Bound states of a network with five attractive vertices and two leads

The wires are AB, AC, BD, DE, EF, FI, JK, JL, KL of length 1; CN, EH, FG, GI, HJ, KM, KN of length 2. Half-infinite leads start at A and I. A continuous ψ has the energy ∫ψ′² + Σαψ(vertex)², with α = −2 at D and I; α = −1 at G, L and M; α = 0 at A, E, F and K; α = 1 at B, C, H, J and N. Count the levels λ = −κ² below the continuum, and bound them.

Bounds on λ and κ are rounded outwards (lower ones down, upper ones up), and for the supersolution κ coth κℓ is rounded down and κ/sinh κℓ up. Percentages and factors come from the printed bounds, and are rounded up.

For given vertex values, named after the vertices, the least energy is approached with ψ linear on the wires and nearly constant on the leads:

2A² + 3B² + 5C²/2 + 5E²/2 + 5F²/2 + 2H² − I²/2 + 7J²/2 + 3K² + L² − M²/2 + 2N² − 2AB − 2AC − 2BD − CN − 2DE − 2EF − EH − FG − 2FI − GI − HJ − 2JK − 2JL − 2KL − KM − KN
= −(1/2)(M + K)² + 2(A − B/2 − C/2)² + (5/2)(B − C/5 − 2D/5)² + (19/10)(C − 2D/19 − 5N/19)² − (8/19)(D + 19E/8 + N/8)² + 2(H − E/4 − J/4)² − (1/2)(I + 2F + G)² + (1/2)(G + F)² + 4(F − E/4)² + (9/2)(E − J/36 + N/36)² + (L − J − K)² + (683/288)(J − 576K/683 + N/683)² + (1111/1366)(K − 679N/1111)² + (6967/4444)N².

With three negative squares, there are exactly three negative levels.

Cutting every wire at its midpoint lowers all levels, and forcing ψ = 0 at a vertex's neighbours raises the lowest. Either way, each attractive vertex is left at the centre of a star, whose κ solves one equation.

vertex | cut star | pinned star
D | κ[2 tanh(κ/2)] = 2, κ ≤ 1.544 | unbound: Σ1/ℓ = 2 ≥ 2
G | κ[2 tanh(κ)] = 1, κ ≤ 0.772 | unbound: Σ1/ℓ = 1 ≥ 1
I | κ[1 + tanh(κ/2) + tanh(κ)] = 2, κ ≤ 0.926 | κ[1 + coth(κ) + coth(2κ)] = 2, κ ≥ 0.368
L | κ[2 tanh(κ/2)] = 1, κ ≤ 1.044 | unbound: Σ1/ℓ = 2 ≥ 1
M | κ[tanh(κ)] = 1, κ ≤ 1.2 | κ[coth(2κ)] = 1, κ ≥ 0.957

So −2.39 ≤ λ₁ ≤ −0.915.

For given vertex values, the least energy plus κ²∫ψ² is a quadratic form. Its matrix Q has the diagonal α + κ×(leads) + Σκ coth κℓ and the off-diagonals −κ/sinh κℓ. At κ = 0.99, (κ coth κℓ, κ/sinh κℓ) is (1.307, 0.854) for ℓ = 1; (1.028, 0.279) for ℓ = 2. Rounded down and applied to (1, 2, 1, 6, 2, 1, 1, 1, 1, 1, 2, 2, 20, 1), Q gives

A: 3.604×1 − 0.854×(2 + 1) = 1.042
B: 3.614×2 − 0.854×(1 + 6) = 1.25
C: 3.335×1 − 0.854×1 − 0.279×1 = 2.202
D: 0.614×6 − 0.854×(2 + 2) = 0.268
E: 3.642×2 − 0.854×(6 + 1) − 0.279×1 = 1.027
F: 3.642×1 − 0.854×(2 + 1) − 0.279×1 = 0.801
G: 1.056×1 − 0.279×(1 + 1) = 0.498
H: 3.056×1 − 0.279×(2 + 1) = 2.219
I: 1.325×1 − 0.854×1 − 0.279×1 = 0.192
J: 4.642×1 − 0.279×1 − 0.854×(2 + 2) = 0.947
K: 4.670×2 − 0.854×(1 + 2) − 0.279×(20 + 1) = 0.919
L: 1.614×2 − 0.854×(1 + 2) = 0.666
M: 0.028×20 − 0.279×2 = 0.002
N: 3.056×1 − 0.279×(1 + 2) = 2.219

Such a positive vector with no negative row (a supersolution) makes Q positive semidefinite, so λ₁ ≥ −0.9801. In general Q has one negative pivot for each level below −κ². Take the pivots from A to N.

At κ = 0.982 they are 3.59, 3.40, 3.11, 0.389, 1.74, 3.21, 1.02, 2.99, 0.953, 4.60, 4.49, 1.22, 0.00051, 2.14, and at 0.981 the negative one is M's −0.00043, so −0.9644 ≤ λ₁ ≤ −0.9623.
At κ = 0.882 they are 3.38, 3.26, 2.94, 0.254, 0.375, 1.36, 0.799, 2.18, 0.0091, 3.63, 4.15, 0.990, −0.095, 2.34, and at 0.881 the negative ones are I's −0.14 and M's −0.095, so −0.7780 ≤ λ₂ ≤ −0.7761.
At κ = 0.709 they are 3.03, 3.04, 2.65, 0.043, −16.5, 3.17, 0.553, 2.60, 0.00044, 4.07, 3.71, 0.772, −0.254, 2.44, and at 0.708 the negative ones are E's −17, I's −0.0042 and M's −0.26, so −0.5027 ≤ λ₃ ≤ −0.5012.

Against those upper bounds, κ² of the deepest cut stars overstates the binding energies by at most a factor of 2.5, 86% and a factor of 2.2, and the supersolution, with κ set just above the numerical ground state's, overstates the first by at most 1.9%.